Weighted clusters for the spin-1/2 ring-exchange model on a bond-depleted square lattice, J = (1, 1, 0.4, 1), K = 0.05

Spins 1/2 sit on an infinite square lattice with 1/5 of its bonds removed. Its 2D cell has five sites (A, B1, B2, C1, C2), and B1(−1,0) is B1 shifted by (−1,0) cells. Each cell's eight bonds form four symmetry classes:
class 1, J₁ = 1: A–B1, A–B2 (making three-site paths)
class 2, J₂ = 1: A–B1(−1,0), A–B2(−1,0) (making three-site paths)
class 3, J₃ = 0.4: B1–C1, B2–C2(0,−1) (making dimers)
class 4, J₄ = 1: C1–C2, C1–C2(−1,0) (making chains)
H = Σ J Sᵢ·Sⱼ + K Σ R counts each bond once, with K = 0.05 and ħ = 1. Each cell has a term R on the ring A–B1–A(1,0)–B2. It is the cyclic permutation of the four spins plus its inverse. Bound the ground-state energy per site, e.

Bounds are rounded outwards (lower ones down, upper ones up). Unless stated otherwise, gaps and percentages come from the printed numbers.

Let c₁, c₂, c₃, c₄ be the means of ⟨S·S⟩ over each class and r that of ⟨R⟩ over the rings. Then e = 0.4 c₁ + 0.4 c₂ + 0.16 c₃ + 0.4 c₄ + 0.01 r. One bond has S·S = −3/4, 1/4 at total spin 0, 1, with levels −0.75, 0.25 in classes 1, 2 and 4; −0.3, 0.1 in class 3. R lies between −2 and 2. Term by term, e ≥ −(6/5) × 0.75 − (2/5) × 0.3 − (1/5) × 0.1 = −1.0400.

Any state bounds e from above. These repeat a unit along the given cell vectors, perhaps with commuting or disjoint gates on top, so that interval arithmetic can evaluate them on the infinite lattice.
optimized unit | repeated by | e ≤
ten unentangled spins | (1,0) (1,−2) | −0.34 + 10⁻⁶
two 10-site clusters | (2,0) (0,2) | −0.4505
two 10-site clusters joined by four 4-site gates | (2,0) (0,2) | −0.4811

For Anderson's cluster bound, spread one cell's total couplings, 2 for c₁, 2 for c₂, 0.8 for c₃, 2 for c₄ and 0.05 for r, over the matching terms in a cluster, to make an operator W. Averaged over its symmetry copies, ⟨W⟩ = 5e in the ground state, so e ≥ λ/5 for its lowest eigenvalue λ. The weights can be tuned, and other terms added with weights that cancel over equivalent places, since neither changes that average. These are four of 34 clusters tried with tuned weights, each the best trade-off of bound and simplicity in its size range, except IV, picked as a weaker contrast:
I, B1 with its three neighbours and four further sites: B1, A, A(1,0), C1, B2, B1(−1,0), C2, C2(−1,0)
II, a class-3 bond with its four neighbours and four further sites: B1, C1, A, C2, A(1,0), C2(−1,0), B2, B1(−1,0), C1(−1,0), B2(−1,0)
III, B1 with its three neighbours and nine further sites: B1, A, A(1,0), C1, B2, B1(−1,0), B1(1,0), C2, B2(−1,0), B2(1,0), C2(−1,0), C1(1,0), C1(−1,0)
IV, a square with its six neighbours and three further sites: A, B1, A(1,0), B2, B1(1,0), B2(1,0), A(2,0), B1(−1,0), B2(−1,0), C1, C2(0,−1), C2, C1(1,−1)

The table has certified lower bounds on e, with the number of free weights in brackets. The gap is from a row's best bound to the best trial state's energy, relative to 0.4836, that state's depth below the infinite-temperature energy 0.0025.
cluster | sites | bonds by class | equal weights | tuned weights | added pair terms | added four-site terms | gap | seconds
I | 8 | 2+3+1+2 | −0.5558 | −0.5534 (4) | −0.5532 (6) | −0.5530 (7) | 15% | 0.2
II | 10 | 2+4+2+3 | −0.5473 | −0.5219 (7) | −0.5174 (17) | not run | 7.5% | 0.4
III | 13 | 4+4+3+4 | −0.5266 | −0.5103 (11) | −0.5019 (39) | not run | 4.3% | 9
IV | 13 | 4+6+2+2 | −0.6139 | −0.6003 (4) | −0.5981 (10) | not run | 24% | 1
On III, tuned weights close 36% of the gap from −0.5266 and added pair terms 18%. The 10 sites of II beat the 13 of IV by 0.0807.

Number the sites of III from 1 to 13. Each row's terms share its weight evenly.
for | terms | equal weight | mean in a ground state of that W | tuned weight
c₁ | 1–2 | 0.5 | −0.318 | 0.71
c₁ | 2–5 | 0.5 | −0.339 | 0.51
c₁ | 3–7 | 0.5 | −0.371 | 0.39
c₁ | 3–10 | 0.5 | −0.420 | 0.39
c₂ | 1–3 | 0.5 | −0.318 | 0.71
c₂ | 2–6 | 0.5 | −0.371 | 0.39
c₂ | 2–9 | 0.5 | −0.420 | 0.39
c₂ | 3–5 | 0.5 | −0.339 | 0.51
c₃ | 1–4 | 4/15 | −0.303 | 0.74
c₃ | 6–13 | 4/15 | −0.352 | 0.03
c₃ | 7–12 | 4/15 | −0.352 | 0.03
c₄ | 4–8 | 0.5 | −0.386 | 0.81
c₄ | 4–11 | 0.5 | −0.386 | 0.81
c₄ | 8–12 | 0.5 | −0.538 | 0.19
c₄ | 11–13 | 0.5 | −0.538 | 0.19
r | 2–1–3–5 | 0.05 | 0.140 | 0.05
Equal weights let c₄ be −0.538 on 8–12 but −0.386 on the equivalent 4–11. Tuning gives these two terms the weights 0.19 and 0.81, and both means become −0.443 in a mixture of the tuned W's lowest states. For total Sᶻ = 1/2, 3/2, 5/2, 7/2, 9/2, W's lowest levels are −2.5511, −2.5511, −2.4743, −2.3062, −1.4445, and no other sector goes below the least of them. With these rounded weights, interval Cholesky factorization proves W ≥ −2.5511, so e ≥ −0.5103.

That optimum still tells apart operators that the lattice makes equivalent. Added terms equalize the sets (a), (b) and (c) in turn, each the best of up to four tried, using four of the 28 further free weights.
set | added terms | mean just before its turn | weight
(a) | S·S on 1–12 | −0.239 | −0.12
(a) | S·S on 4–6 | −0.141 | 0.12
(b) | S·S on 1–13 | −0.246 | −0.12
(b) | S·S on 4–7 | −0.144 | 0.12
(c) | S·S on 4–5 | −0.153 | 0.08
(c) | S·S on 9–13 | −0.261 | −0.04
(c) | S·S on 10–12 | −0.261 | −0.04
The 16 earlier weights are now 0.65, 0.53, 0.42, 0.4, 0.65, 0.42, 0.4, 0.53, 0.75, 0.03, 0.02, 0.85, 0.85, 0.15, 0.15, 0.05. With this rounding, W ≥ −2.5331, so e ≥ −0.5067, a gain of 0.0036. With unrounded weights, the three steps bring 38%, 40% and 22% of the gain. The table's −0.5019 comes from a separate certificate, with all 39 free weights tuned to seven decimals.

The best lower bound is the table's entry for III with added pair terms, whose certificate isn't printed. So −0.5019 ≤ e ≤ −0.4811, which is 0.1411 to 0.1619 below the unentangled state's −0.34. Diagonalizing 20 sites with periods (2,0) (1,−2) gives an uncertified −0.5136, which the lower bound rules out for the infinite lattice.
uncertified mean | optimum of cluster III | best trial state | difference × coefficient in e
c₁ | −0.3623 | −0.3594 | 0.0012
c₂ | −0.3623 | −0.3576 | 0.0019
c₃ | −0.2625 | −0.1824 | 0.0128
c₄ | −0.4340 | −0.4240 | 0.0040
r | 0.3573 | 0.4413 | 0.0008
The last column adds up to 0.0207, which differs from cluster III's gap of 0.0208 owing to rounding.

Retuning cluster III, without added terms, at other values of K gives these bounds, beside some of its uncertified means:
K | e ≥ | r
−0.55 | −0.6267 | 1.37
−0.35 | −0.5761 | 1.15
−0.15 | −0.5357 | 0.85
0.25 | −0.5152 | −0.87
0.45 | −0.5722 | −1.73
0.85 | −0.7206 | −1.90
Used as a trial state at another K, the original ground state has energy e + (0.2 r)(K − 0.05), which can't be below that row's bound. Since e ≤ −0.4811, K = 0.25 gives r ≥ (−0.5152 + 0.4811)/0.04 ≥ −0.853 and K = −0.35 gives r ≤ (−0.5761 + 0.4811)/(−0.08) ≤ 1.188.